One hole at infinite repulsion on a graph of six sites and eight bonds

Five electrons, at most one to a site, move with the hopping T for each spin, whose one-particle matrix is also called T. For this Hamiltonian H, enclose the lowest eigenvalue E₀, and compare it with the fully polarized states, for
  (a) T = (c₁†c₂ + c₂†c₃ + c₂†c₄ + c₂†c₅ + c₃†c₄ + c₃†c₅ + c₄†c₅ + c₅†c₆ + h.c.)
  (b) T = (c₁†c₂ + 2c₂†c₃ + 2c₂†c₄ + 3c₂†c₅ + 2c₃†c₄ + 2c₃†c₅ + 2c₄†c₅ + c₅†c₆ + h.c.)
  (c) T = (3c₁†c₂ + 3c₂†c₃ + c₂†c₄ + c₂†c₅ + 2c₃†c₄ + 3c₃†c₅ + c₄†c₅ + 3c₅†c₆ + h.c.)
  (d) T = (2c₁†c₂ + c₂†c₃ + c₂†c₄ + 3c₂†c₅ + c₃†c₄ + 3c₃†c₅ + 3c₄†c₅ + 2c₅†c₆ + h.c.)

Bounds are rounded outwards (lower ones down, upper ones up). Percentages come from the rounded numbers as printed.

(a) Split a state by the hole's site. Each hop maps one part unitarily onto another, so by Cauchy–Schwarz the energy is at least that of one particle whose amplitudes are the parts' norms, with every hopping negative (Nagaoka). For a positive vector, the least ratio of image to vector bounds that matrix from below. The negative hoppings map (8, 25, 23, 23, 25, 8) to (−25, −79, −73, −73, −79, −25), so E₀ ≥ −73/23 ≥ −3.1740.

Among polarized electrons the hole moves with −T. Here −T already has only negative hoppings, so a polarized state is a ground state. The amplitudes (3, 9, 8, 8, 9, 3) go to (−9, −28, −26, −26, −28, −9), and ⟨H⟩ = −974/308 = −487/154 ≤ −3.1623.

Hence −3.1740 ≤ E₀ ≤ −3.1623, a gap of 0.37% of the trial energy's depth below the spectrum's mean (at 0). Numerically (uncertified) E₀ ≈ −3.1642, so the lower bound has 84% of the slack.

(b) The negative hoppings map (4, 22, 19, 19, 22, 4) to (−22, −146, −126, −126, −146, −22), so E₀ ≥ −73/11 ≥ −6.6364.

Here −T already has only negative hoppings, so a polarized state is a ground state. The amplitudes (1, 7, 6, 6, 7, 1) go to (−7, −46, −40, −40, −46, −7), and ⟨H⟩ = −1138/172 = −569/86 ≤ −6.6162.

Hence −6.6364 ≤ E₀ ≤ −6.6162, a gap of 0.31% of the trial energy's depth below the spectrum's mean (at 0). Numerically E₀ ≈ −6.6168, so the lower bound has 97% of the slack.

(c) The negative hoppings map (7, 15, 17, 10, 15, 7) to (−45, −97, −110, −64, −97, −45), so E₀ ≥ −110/17 ≥ −6.4706.

Here −T already has only negative hoppings, so a polarized state is a ground state. The amplitudes (3, 6, 7, 4, 6, 3) go to (−18, −40, −44, −26, −40, −18), and ⟨H⟩ = −1000/155 = −200/31 ≤ −6.4516.

Hence −6.4706 ≤ E₀ ≤ −6.4516, a gap of 0.29% of the trial energy's depth below the spectrum's mean (at 0). Numerically E₀ ≈ −6.4568, so the lower bound has 73% of the slack.

(d) The negative hoppings map (6, 17, 15, 15, 23, 7) to (−34, −111, −101, −101, −155, −46), so E₀ ≥ −155/23 ≥ −6.7392.

Here −T already has only negative hoppings, so a polarized state is a ground state. The amplitudes (1, 4, 4, 4, 6, 2) go to (−8, −28, −26, −26, −40, −12), and ⟨H⟩ = −592/89 ≤ −6.6516.

Hence −6.7392 ≤ E₀ ≤ −6.6516, a gap of 1.3% of the trial energy's depth below the spectrum's mean (at 0). Numerically E₀ ≈ −6.6639, so the lower bound has 86% of the slack.